Ground state of 6 particles with the logarithmic repulsion −ln r on a prolate spheroid

6 identical classical particles lie on the spheroid ρ² + (z/2)² = 1 (ρ is the distance from the z axis). Each of the 15 pairs adds v = −ln r, with r the straight-line distance. Enclose the lowest energy E₀ over all configurations.

Bounds, including the cost of any other n, are rounded outwards (lower ones down, upper ones up). Gaps come from the printed bounds.

The tangent in r² at r = 3.1 gives v ≥ −0.63141 − 0.05203r² (rounded outwards). All points lie in a ball of squared radius 4, so Σ_pairs r² ≤ 144, and E₀ ≥ −16.97. A regular 6-gon at ρ = 1 has the distances 1, 1.732, 2. Unrounded, they give v = 0, −0.549, −0.693, so E₀ ≤ −5.37.

The best of 600 numerical descents (point group D2d), with its particles grouped by place on the meridian, and with distances and energies from the unrounded positions:
particles | ρ | z | azimuths φ (°) | nearest r | Σv within
1 | 0 | 2 | – | 1.292 | 0
2 | 0.856 | 1.032 | 0 180 | 1.292 | −0.538209
2 | 0.856 | −1.032 | 90 270 | 1.292 | −0.538209
1 | 0 | −2 | – | 1.292 | 0
Pairs between rows add −0.512698 (1 with 2), −2.295458 (1 with 3), −1.386294 (1 with 4), −3.491594 (2 with 3), −2.295458 (2 with 4), −0.512698 (3 with 4). The total, verified and rounded up, gives E₀ ≤ −11.57061.

Let K(x, x′) = Σ_m K_m(s, s′) cos m(φ − φ′), s being the place on the meridian. If each K_m is a positive semidefinite form in a few functions of s, then Σ_ij K, with i = j included, is a sum of squares. Subtracting it and sharing the one-body terms among the pairs gives E₀ ≥ 15 min [v − 2K(x, x′) + W(x) + W(x′)] with W = −K(x, x)/5. With functions adapted to the trial configuration above, a semidefinite program picks K at sampled positions, and the minimum is then bounded rigorously on small cells that cover all positions. Its dual, the relaxed optimum, is a pair distribution that no configuration need have. The table gives its (uncertified) particle count and mean z in zones cut midway between the rows above. Gaps are relative to 6a|v′(a)| = 6.00, with a = 1.29 the median nearest distance.
functions for m = 0, 1, … | relaxed optimum | lower bound | gap | seconds
3 1 | 1.9 at 1.97, 1.09 at 0.76, 1.1 at −0.75, 1.91 at −1.97 | −13.01 | 24% | 5.4
5 2 | 1.57 at 1.95, 1.43 at 0.79, 1.42 at −0.79, 1.58 at −1.95 | −11.967 | 6.6% | 4.3
7 4 2 | 1.22 at 1.97, 1.79 at 0.84, 1.77 at −0.85, 1.22 at −1.98 | −11.685 | 1.9% | 7.7
8 6 5 3 1 | 1.09 at 1.98, 1.97 at 0.89, 1.85 at −0.95, 1.09 at −1.98 | −11.6059 | 0.59% | 6.8
11 9 8 6 4 3 1 | 1 at 2, 2 at 1.03, 2 at −1.03, 1 at −2 | −11.57152 | 0.015% | 6.3

Most of the best kernel's gap of 0.00091 is lost in passing from sampled positions to whole cells.

The number n of particles with |z| < 2 cos(3π/16) ≈ 1.663 is 4 in the trial and 4 in the best kernel's relaxed optimum. Once n is fixed, pairs with two, one or no particles there can have separate minima. For n = 4 a new kernel gives 6 × (−0.77070984) + 8 × (−0.77155388) + 1 × (−0.77473267) ≥ −11.57143. One more kernel is made for n = 0 to 3 together and one for n = 5 to 6 together (23 s in all), and each n takes the best bound from any kernel, the earlier ones included:
n | E, at least
0 to 1 | −11.56001
2 | −11.56258
3 | −11.56705
4 | −11.57143
5 | −11.53315
6 | −11.50830
Every ground state thus has n = 4, and any other n costs at least 0.0035 more. In all, −11.57143 ≤ E₀ ≤ −11.57061, a gap of 0.014% against the tangent's 90%.